Quantum Max Cut on a ring of 11 with second-neighbour bonds, with weights

On 11 qubits, hᵢⱼ = (1 − SWAPᵢⱼ)/2 projects on a singlet. Bound the top eigenvalue λ of Σ w hᵢⱼ over the 22 edges:
w = 2 on 1–2, 1–11, 2–3, 3–4, 4–5, 5–6, 6–7, 7–8, 8–9, 9–10, 10–11
w = 1 on 1–3, 1–10, 2–4, 2–11, 3–5, 4–6, 5–7, 6–8, 7–9, 8–10, 9–11

Bounds are rounded outwards (lower ones down, upper ones up). Percentages come from the printed bounds, and the share of λ that the matching achieves is rounded down.

Any state's score bounds λ from below. A maximum cut, {1,3,5,6,8,9,11} | {2,4,7,10}, misses 1–3, 1–11, 2–4, 3–5, 5–6, 6–8, 8–9, 9–11, and scores 22/2 as a product state. Singlets on the matching 1–2, 4–5, 6–7, 8–9, 10–11 leave 1/4 on the other edges, and score 10 + 23/4 = 15.75.

From above, a star of d edges has Σh ≤ (d+1)/2, so the positive parts of 2⟨h⟩ − 1 form a fractional matching. Its dual, yᵢ + yⱼ ≥ w with y = 1 on every vertex, gives λ ≤ (33 + 11)/2 = 22.

Squares of Hermitian operators are nonnegative, and expand by h² = h and {hᵢⱼ, hᵢₖ} = (hᵢⱼ + hᵢₖ − hⱼₖ)/2. Images are under the 22 symmetries generated by (2 11)(3 10)(4 9)(5 8)(6 7) and (1 2 3 4 5 6 7 8 9 10 11).
  (3 − 2(h₁,₂ + h₁,₃ + h₂,₃))² = 9 − 6(h₁,₂ + h₁,₃ + h₂,₃), weight 1, 11 images
The weighted sum is ≥ 0, with constant 11×9 = 99. Each coefficient of −h should reach 6w:
  11 edges like 1–2: 2×6 = 12
  11 edges like 1–3: 6
So λ ≤ 99/6 = 16.5.

Diagonalization certifies 16.2295 ≤ λ ≤ 16.2296. Measured from the lower end, the stars are 36% off and these squares 1.7%. At level k of a hierarchy, a semidefinite program finds the best sum of squares of degree-k polynomials in Paulis or swaps:
  Pauli level 1 (5 moments): λ ≤ 20.2293, 25% off
  swap level 1 (65 moments): λ ≤ 16.5001, 1.7% off
  Pauli level 2 (65 moments, 0.1 s): λ ≤ 16.4289, 1.2% off
  swap level 1 plus products of two edges (348 moments, 0.6 s): λ ≤ 16.2368, 0.045% off

Uncertified ⟨h⟩ at swap level 1 (in brackets, one of several top eigenstates, symmetrized), for one edge of each symmetry class: 0.63 (0.65) on 1–2, 0.23 (0.18) on 1–3.

Total spin 11/2 scores 0. For each lower total spin S, the top eigenvalue, and its bound from swap level 1 with ⟨hS²⟩ = S(S+1)⟨h⟩ imposed:
  S = 9/2, irrep [10,1], dimension 11 − 1 = 10: 4.452; bound 5.048
  S = 7/2, irrep [9,2], dimension 55 − 11 = 44: x/2 ≈ 8.711, where x⁴ − 48x³ + 812x² − 5568x + 12240 = 0; bound 9.662
  S = 5/2, irrep [8,3], dimension 165 − 55 = 110: 12.462; bound 13.282
  S = 3/2, irrep [7,4], dimension 330 − 165 = 165: 15.071; bound 15.742
  S = 1/2, irrep [6,5], dimension 462 − 330 = 132: 16.230; bound 16.501
Only S = 1/2 has a bound reaching λ.

By the printed squares alone, the matching achieves 15.75/16.5 ≥ 95.4% of λ.